3 fermions (2 up, 1 down) with linear attraction and Coulomb repulsion in 2D

In the 2D continuum (ħ = 1), 3 fermions (2 up, 1 down) have H = Σ pᵢ²/2 + Σ (1/rᵢⱼ + rᵢⱼ), with 3 pairs. Bound the lowest energy E at zero total momentum.

Final and intermediate bounds are rounded outwards (lower ones down, upper ones up), with their coefficients rounded in the safe direction. Gaps come from the printed numbers.

1. Hall and Post's identity. At zero total momentum Σ pᵢ² = Σ (pᵢ − pⱼ)²/3, so H is 2/3 of a sum over pairs of h = −∇² + 3/(2r) + 3r/2. Total spin at least 1/2 makes at least 3·3·1/8 + 3/8 = 3/2 of the 3 pairs triplets on average, and those are odd in r. Odd levels lie higher, so that least number is the worst case.

2. A Coulomb envelope. Positive powers of r are convex in 1/r, so they lie above their tangents, and −∇² − g/r ≥ −g²/(2ℓ + 1)² at angular momentum ℓ.
Touching at r = 1.14, h ≥ −∇² + 3.42 − 0.4494/r ≥ 3.42 − 0.4494²/1 ≥ 3.2180 for even pairs.
Touching at r = 1.67, h ≥ −∇² + 5.01 − 2.68335/r ≥ 5.01 − 2.68335²/9 ≥ 4.2099 for odd pairs.
So E ≥ 3.2180 + 4.2099 ≥ 7.427.

3. Local energies. If φu > 0 and Q = r(h − ε)(φu)/φ ≥ 0, then h ≥ ε at that angular momentum, by Barta's inequality. The polynomial u is the series solution of Q = 0, cut off and rounded down.
Even pairs are lowest at ℓ = 0.
ε = 3.5, φ = exp(−r): Q = −ru″ − (1 − 2r)u′ + (2.5 − 4.5r + 1.5r²)u.
Then u = 1 + 2.5r gives Q ≥ 6.75r − 9.75r² + 3.75r³ ≥ 0, as 9.75² ≤ 4·6.75·3.75.
ε = 3.79, φ = exp(−1.4r): Q = −ru″ − (1 − 2.8r)u′ + (2.9 − 5.75r + 1.5r²)u.
Then u = 1 + 2.9r + 2.69r² gives Q ≥ 0.02r + 7.69r² − 11.12r³ + 4.035r⁴ ≥ 0, as 11.12² ≤ 4·7.69·4.035.
ε = 3.90, φ = exp(−1.8r): Q = −ru″ − (1 − 3.6r)u′ + (3.3 − 7.14r + 1.5r²)u.
Then u = 1 + 3.3r + 3.90r² + 2.09r³ gives Q ≥ 0.03r + 0.078r² + 6.573r³ − 9.073r⁴ + 3.135r⁵ ≥ 0, as 9.073² ≤ 4·6.573·3.135.
Odd pairs are lowest at ℓ = 1.
ε = 4.4, φ = r·exp(−1.3r): Q = −ru″ − (3 − 2.6r)u′ + (5.4 − 6.09r + 1.5r²)u.
Then u = 1 + 1.8r gives Q ≥ 8.31r − 9.47r² + 2.7r³ ≥ 0, as 9.47² ≤ 4·8.31·2.7.
ε = 4.61, φ = r·exp(−2r): Q = −ru″ − (3 − 4r)u′ + (7.5 − 8.61r + 1.5r²)u.
Then u = 1 + 2.5r + 2.517r² + 1.265r³ gives Q ≥ 0.004r + 0.0135r² + 6.7461r³ − 7.1162r⁴ + 1.8975r⁵ ≥ 0, as 7.1162² ≤ 4·6.7461·1.8975.
ε = 4.67, φ = r·exp(−2.3r): Q = −ru″ − (3 − 4.6r)u′ + (8.4 − 9.96r + 1.5r²)u.
Then u = 1 + 2.8r + 3.30r² + 2.11r³ + 0.757r⁴ gives Q ≥ 0.04r + 0.042r² + 0.006r³ + 4.222r⁴ − 4.375r⁵ + 1.135r⁶ ≥ 0, as 4.375² ≤ 4·4.222·1.135.
The first polynomials give E ≥ 3.5 + 4.4 = 7.9, and the last E ≥ 3.90 + 4.67 = 8.57.

4. A trial state. Fill the unit oscillator's orbitals, labelled by right and left circular quanta: (0,0) (1,0) for spin up; (0,0) for spin down. The pair distribution follows from the form factors ⟨a|e^(ik·r)|b⟩, quoted without e^(−x/2), where x = k²/2. Each mode contributes the Laguerre polynomial Lₙ(y) on the diagonal, and the squared modulus (m!/n!)y^(n−m)[Lₘ^(n−m)(y)]² between m < n quanta, with y = x/2. The squared form factors between different orbitals are x/2 for (0,0)(1,0).
The diagonal form factors sum to 3 − x/2, whose square is 9 − 3x + x²/4.
Exchange removes the sum of all squared moduli, 2 + x²/4 (spin up) and 1 (spin down).
Halving the rest, Σ⟨e^(ik·rᵢⱼ)⟩ = (3 − 3x/2)e^(−x). By Fourier transformation, xʲe^(−x) adds to ⟨rˢ⟩ the Gaussian's value times (−s/2)(1 − s/2)…(j − 1 − s/2).
In Σ⟨1/rᵢⱼ⟩ the powers of x count as 1, 1/2 times √(π/2), which gives (3 − 3/4)·√(π/2) ≤ 2.8200.
In Σ⟨rᵢⱼ⟩ the powers of x count as 1, −1/2 times √(π/2), which gives (3 + 3/4)·√(π/2) ≤ 4.7000.
No particle can lose a quantum, so the centre of mass is in its ground state, and the relative motion has the oscillator energy 1 + 2 = 3, half of it kinetic.

5. The upper bound. Stretching that state by t gives ⟨H⟩ ≤ 3/(2t²) + 2.82/t + 4.7t. At t = 1.1, E ≤ 8.974.

Result: 8.57 ≤ E ≤ 8.974. Relative to the trial state's kinetic energy, (3/2)/1.1² ≈ 1.24, the gaps are 125% (Coulomb envelope), 86.6% (first polynomial) and 32.6% (last polynomial). The pair's numerical solution, which guided each ε, would give 8.802 (uncertified).

Second case. 3 fermions (2 up, 1 down) have H = Σ pᵢ²/2 + Σ (2/rᵢⱼ + rᵢⱼ), with 3 pairs.

1. Hall and Post's identity. At zero total momentum Σ pᵢ² = Σ (pᵢ − pⱼ)²/3, so H is 2/3 of a sum over pairs of h = −∇² + 3/r + 3r/2. Total spin at least 1/2 makes at least 3·3·1/8 + 3/8 = 3/2 of the 3 pairs triplets on average, and those are odd in r.

2. A Coulomb envelope.
Touching at r = 1.49, h ≥ −∇² + 4.47 − 0.33015/r ≥ 4.47 − 0.33015²/1 ≥ 4.36100 for even pairs.
Touching at r = 1.9, h ≥ −∇² + 5.7 − 2.415/r ≥ 5.7 − 2.415²/9 ≥ 5.05197 for odd pairs.
So E ≥ 4.36100 + 5.05197 ≥ 9.4129.

3. Local energies.
Even pairs are lowest at ℓ = 0.
ε = 4.6, φ = exp(−r): Q = −ru″ − (1 − 2r)u′ + (4 − 5.6r + 1.5r²)u.
Then u = 1 + 4r gives Q ≥ 18.4r − 20.9r² + 6r³ ≥ 0, as 20.9² ≤ 4·18.4·6.
ε = 4.8, φ = exp(−1.1r): Q = −ru″ − (1 − 2.2r)u′ + (4.1 − 6.01r + 1.5r²)u.
Then u = 1 + 4.1r + 4.9r² gives Q ≥ 0.22r + 18.5r² − 23.3r³ + 7.35r⁴ ≥ 0, as 23.3² ≤ 4·18.5·7.35.
ε = 4.97, φ = exp(−1.6r): Q = −ru″ − (1 − 3.2r)u′ + (4.6 − 7.53r + 1.5r²)u.
Then u = 1 + 4.6r + 7.08r² + 4.97r³ gives Q ≥ 0.03r + 0.012r² + 24.16r³ − 26.81r⁴ + 7.455r⁵ ≥ 0, as 26.81² ≤ 4·24.16·7.455.
Odd pairs are lowest at ℓ = 1.
ε = 5.2, φ = r·exp(−1.1r): Q = −ru″ − (3 − 2.2r)u′ + (6.3 − 6.41r + 1.5r²)u.
Then u = 1 + 2.1r gives Q ≥ 11.44r − 11.97r² + 3.15r³ ≥ 0, as 11.97² ≤ 4·11.44·3.15.
ε = 5.33, φ = r·exp(−1.5r): Q = −ru″ − (3 − 3r)u′ + (7.5 − 7.58r + 1.5r²)u.
Then u = 1 + 2.5r + 2.33r² gives Q ≥ 0.03r + 14.00r² − 13.92r³ + 3.495r⁴ ≥ 0, as 13.92² ≤ 4·14.00·3.495.
ε = 5.49, φ = r·exp(−2.2r): Q = −ru″ − (3 − 4.4r)u′ + (9.6 − 10.33r + 1.5r²)u.
Then u = 1 + 3.2r + 4.30r² + 3.17r³ + 1.36r⁴ gives Q ≥ 0.07r + 0.014r² + 0.017r³ + 10.69r⁴ − 9.294r⁵ + 2.04r⁶ ≥ 0, as 9.294² ≤ 4·10.69·2.04.
The first polynomials give E ≥ 4.6 + 5.2 = 9.8, and the last E ≥ 4.97 + 5.49 = 10.46.

4. A trial state. As in the last case.

5. The upper bound. Stretching that state by t gives ⟨H⟩ ≤ 3/(2t²) + 5.64/t + 4.7t. At t = 1.3, E ≤ 11.3361.

Result: 10.46 ≤ E ≤ 11.3361. Relative to the trial state's kinetic energy, (3/2)/1.3² ≈ 0.888, the gaps are 217% (Coulomb envelope), 173% (first polynomial) and 98.7% (last polynomial). The pair's numerical solution would give 10.7940 (uncertified).